Beyond T2 with three-electron density matrices: cyclic CH₄BN, (6e, 6o)

The model geometry is Cs, with these bond lengths in Å: C–N 1.46; B–C 1.57; B–N 1.35; C–H1, C–H2 1.10; N–H3 1.01; B–H4 1.19. Angles: H1–C–N 117°, H3–N–C 135°, H4–B–C 156°. Dihedrals: H1–C–N–B 111°, B–C–N–H3 180°, H4–B–C–N 180°. H is the Coulomb Hamiltonian of 6 electrons in the 6 natural orbitals of a ¹A′ CASSCF/cc-pVDZ solution, with 8 inner orbitals (7 a′, 1 a″) kept full. This finite model is defined by its integrals in double precision, and its lower bounds say nothing about the continuum.

Orbitals (Cs labels; main atomic weights):
1 (a′): σ(B–H4); H4 1s 49%, B 2p 30%
2 (a′): σ(N–H3); N 2p 43%, H3 1s 36%
3 (a″): mixed; N 2p 78%, B 2p 18%
4 (a″): mixed; B 2p 53%, N 2p 19%, non-valence 25%
5 (a′): σ*(N–H3); H3 1s 57%, N 2p 21%
6 (a′): σ*(B–H4); H4 1s 48%, B 2s 28%

The determinant Φ with occupations |222000⟩ lies at −119.2964 hartree. E is H's lowest singlet eigenvalue, in millihartree (mEh) from there, and −E will be called the correlation energy. How much of the gap that the two-electron conditions leave do the four three-electron conditions close, and which of them matter?

Energy bounds are rounded outwards (lower ones down, upper ones up). The gaps and percentages that follow come from the printed numbers, and are rounded up where marked ≤.

⟨H⟩ is linear in the one- and two-electron density matrices (the moments), so its minimum under conditions that every state obeys is a lower bound, here certified in interval arithmetic. The minimizing moments are called the optimum. With annihilators a, occupations n = a†a and their total N, ⟨B†B⟩ ≥ 0 for any linear combination B of monomials aa (D), a†a† (Q) or a†a (G). For aaa (T1) or a†aa (T2), the three-electron terms cancel in ⟨B†B + BB†⟩ ≥ 0. The moments are spin-invariant, and obey the sum rules ⟨X(N − 6)⟩ = ⟨XS_z⟩ = 0 for X = 1 or a†a.

Full CI (95 ¹A′ functions) gives a state Ψ with the leading weights |222000⟩ 0.969, |220200⟩ 0.011, |022002⟩ 0.0075, |202020⟩ 0.0063, |211110⟩ 0.0049, |022011⟩ 0.00035. Ψ proves E ≤ −55.5028 and is numerically exact, so a lower bound's gap to that is its own slack. With two-electron moments alone:
conditions | E ≥ | gap | gap over −E | seconds
DQG | −57.61 | 2.1072 | 3.8% | 0.07
DQG+T1 | −55.820 | 0.3172 | 0.57% | 0.1
DQG+T1+T2 | −55.5745 | 0.0717 | 0.13% | 0.6

T1 and T2 each ask only that a sum of two squares be positive. With three-electron moments as further unknowns, each square can be held positive alone: ⟨B†B⟩ ≥ 0 for B of type aaa (D3) and a†a†a† (Q3), which add up to T1, and a†aa (E3) and a†a†a (F3), which add up to T2. The sum rules, now also with X = a†a†aa, tie the 20 electron triples to the 15 pairs. The unknowns grow from 204 to 1,579, and the new conditions are matrices of these sizes, by spatial symmetry.
operators | a′ | a″
D3, Q3, spin 1/2 | 36 | 34
D3, Q3, spin 3/2 | 8 | 12
E3, F3, spin 1/2 | 112 | 104
E3, F3, spin 3/2 | 44 | 46

Each line below adds some of them to DQG+T1+T2. An eigenvalue is the least value of a condition's mean square over B with coefficients of norm 1, and the last column has those below −10⁻⁵ of the conditions left out, at the optimum found. That optimum is uncertified. Its three-electron moments do not enter ⟨H⟩ and need not be unique, so one violated inequality can sometimes be mended at no cost, even where the whole condition cannot.
added | E ≥ | gap over −E | share of the DQG+T1+T2 gap closed | seconds | eigenvalues
D3 and Q3 | −55.5739 | 0.13% | 0.8% | 3.6 | E3 −0.00045, F3 −0.00048
E3 | −55.5039 | 0.0020% | 98% | 4.8 | Q3 −0.00008, F3 −0.00012
F3 | −55.5037 | 0.0016% | 99% | 5.0 | D3 −0.00004, E3 −0.00006
E3 and F3 | −55.5030 | ≤ 0.00037% | 99.7% | 6.0 | –
all four | −55.5030 | ≤ 0.00037% | 99.7% | 6.6 | –

With D3 and Q3, the optimum violates F3, for example on orbitals 1 [σ(B–H4)] and 3, 4 [mixed]. Take B₁ = a†₁↑a†₄↑a₃↓ and B₂ = a†₁↑a†₃↑a₄↓.
rounded mean of | Ψ | optimum
B₁†B₁ = (1−n₁↑)n₃↓(1−n₄↑) = n₃↓ − n₁↑n₃↓ − n₃↓n₄↑ + n₁↑n₃↓n₄↑ | 0.007962 | 0.007961
B₂†B₂ = (1−n₁↑)(1−n₃↑)n₄↓ | 0.000092 | 0.000043
B₁†B₂ = −(1−n₁↑)a†₃↑a†₃↓a₄↓a₄↑ | 0.000844 | 0.000740
In the last column the cross term's size exceeds the Cauchy–Schwarz limit √(0.007961×0.000043) = 0.000585. For B = B₁ − 8B₂, ⟨B†B⟩ = 0.007961 + 64×0.000043 − 16×0.000740 = −0.001127, against 0.000346 in Ψ. T2 lets this pass, because the optimum's ⟨BB†⟩ is about 61, which makes up for it. Imposing this 2×2 block alone gains next to nothing.

The optima can be compared with Ψ. In this selection, n with no arrow counts both spins.
rounded mean of | Ψ | all four | DQG+T1+T2 | DQG
n₁ | 1.984 | 1.984 | 1.984 | 1.983
n₂ | 1.981 | 1.981 | 1.981 | 1.980
n₃ | 1.973 | 1.973 | 1.973 | 1.971
n₄ | 0.027 | 0.027 | 0.027 | 0.029
n₅ | 0.019 | 0.019 | 0.019 | 0.020
n₆ | 0.016 | 0.016 | 0.016 | 0.017
a†₄↑a†₄↓a₃↓a₃↑ | −0.104 | −0.104 | −0.103 | −0.111
a†₆↑a†₆↓a₁↓a₁↑ | −0.087 | −0.087 | −0.087 | −0.088
a†₅↑a†₅↓a₂↓a₂↑ | −0.080 | −0.080 | −0.080 | −0.087

So −55.5030 ≤ E ≤ −55.5028. The three-electron conditions close the gap to 0.0002 mEh, for 11 times the run time.